Free energy of a mixed-spin Heisenberg cluster of six sites

Quantum spins a, b, c of size 2 and d, e, f of size 1/2 have H = ΣJ S·S′ = 3 (a·b + a·c + b·c + d·e) + a·e + b·f + c·d. With ħ and Boltzmann's constant 1, bound F = −T ln Z at T = 8.

Bounds are rounded outwards (lower ones down, upper ones up), and the gaps between them come from the printed numbers.

There are 5³ × 2³ = 1000 states. With X = S(S + 1) = 6 and 3/4, the means mₙ of Hⁿ over them are m₁ = 0, m₂ = ΣJ²XX′/3 = (3×9×6² + 3×(3/4)×6 + 9×(3/4)²)/3 = 5283/16 and, with one triangle, abc, m₃ = (2/3)ΣΠ(JX) − ΣJ³XX′/6 = (2/3)(5832) − (47115/16)/6 = 108711/32. Exact integer traces give the next ones as 327335913/1280, 1467625491/256.

Adding angular momenta, 3 (a·b + a·c + b·c) ≥ −27, a·e ≥ −3/2, b·f ≥ −3/2, c·d ≥ −3/2 and 3 d·e ≥ −9/4, so H ≥ −135/4. Parallel spins give the ceiling 159/4.

Z/1000 is the mean over the spectrum of φ(x) = exp(−(1/8)x), whose derivatives alternate in sign. A Gauss, Radau or Lobatto rule replaces the spectrum by a few weighted nodes with the same first K moments. It fixes none, one or both of those two ends as nodes, and the others are the roots of an orthogonal polynomial. By Hermite's remainder it overestimates Z if it has a node at −135/4, and otherwise underestimates it.
K = 2: Radau gives (587/2612) φ(−135/4) + 0.7753 φ(587/60) ≈ 15.270 + 0.228, so F ≥ −77.188.
   Radau gives 0.82715 φ(−8.3066) + (587/3396) φ(159/4) ≈ 2.3363 + 0.0012, so F ≤ −62.054.
K = 3: Lobatto gives 0.11546 φ(−135/4) + 0.7597 φ(−1.400) + 0.1248 φ(159/4) ≈ 7.845 + 0.905 + 0.001, so F ≥ −72.616.
   Gauss, from the roots of 9392x² − 96632x − 3101121, gives 0.63620 φ(−13.741) + 0.3638 φ(24.03) ≈ 3.5444 + 0.0180, so F ≤ −65.425.
K = 4: Radau, from the roots of x² − 20.169146x − 233.52436, gives 0.06093827 φ(−135/4) + 0.6719813 φ(−8.224522) + 0.2671 φ(28.39) ≈ 4.14066 + 1.87863 + 0.00768, so F ≥ −69.632.
   Radau, from the roots of x² + 5.71042x − 197.289, gives 0.481821 φ(−17.1884) + 0.43562 φ(11.478) + 0.08256 φ(159/4) ≈ 4.1304 + 0.1038 + 0.0006, so F ≤ −66.808.
K = 5: Lobatto, from the roots of x² − 3.160x − 209.7, gives 0.03198 φ(−135/4) + 0.55631 φ(−12.987) + 0.3415 φ(16.15) + 0.07017 φ(159/4) ≈ 2.173 + 2.821 + 0.045 + 0.0005, so F ≥ −68.201.
   Gauss, from the roots of x³ − 17.718x² − 592.21x + 2453.0, gives 0.374142 φ(−19.3772) + 0.46072 φ(3.802) + 0.16514 φ(33.29) ≈ 4.2166 + 0.2864 + 0.0026, so F ≤ −67.304.
K = 6: Radau, from the roots of x³ − 27.3282x² − 398.376x + 4697.23, gives 0.018063 φ(−135/4) + 0.460519 φ(−15.9833) + 0.38622 φ(8.4237) + 0.1352 φ(34.89) ≈ 1.2274 + 3.3957 + 0.1348 + 0.0017, so F ≥ −67.744.
   Radau, from the roots of x³ + 0.71106x² − 486.97x − 1182.8, gives 0.284969 φ(−21.1182) + 0.4457 φ(−2.450) + 0.2129 φ(22.86) + 0.05644 φ(159/4) ≈ 3.9924 + 0.6054 + 0.0122 + 0.0004, so F ≤ −67.488.

Twenty traces took 0.4 s. Gaps are relative to −T ln 1000 − F, which is 12.3 at the last row's midpoint, and K = 11 is skipped.
K | F ≥ | F ≤ | gap
6 | −67.744 | −67.488 | 2.1%
7 | −67.618 | −67.551 | 0.54%
8 | −67.579 | −67.564 | 0.12%
9 | −67.5722 | −67.5690 | 0.026%
10 | −67.57046 | −67.56987 | 0.0048%
12 | −67.570067 | −67.570050 | 0.00014%
13 | −67.5700561 | −67.5700538 | 1.9×10⁻⁵%
For the lower bound at K = 6, the bond-by-bond floor −243/4 gives −68.529, and the floor −30.56 from a certified diagonalization gives −67.694.

The susceptibility has χT = tr M²e^(−H/T)/Z, with M = ΣSᶻ. The same rules bound that trace, on the spectrum weighted by M², and it is divided by the opposite bound on Z. The mean of M² over all states is ΣX/3 = 27/4, that of M²H is (2/9)ΣJXX′ = 603/8, and higher powers of H give 195693/64, 26556801/320, 16098373323/5120. With K = 12:
T | F ≥ | F ≤ | χT ≥ | χT ≤
32 | −225.604 | −225.603 | 4.829 | 4.830
16 | −118.461 | −118.460 | 3.675 | 3.676
8 | −67.571 | −67.570 | 2.540 | 2.541
4 | −44.520 | −44.512 | 1.639 | 1.648
2 | −35.38 | −34.89 | 0.70 | 1.39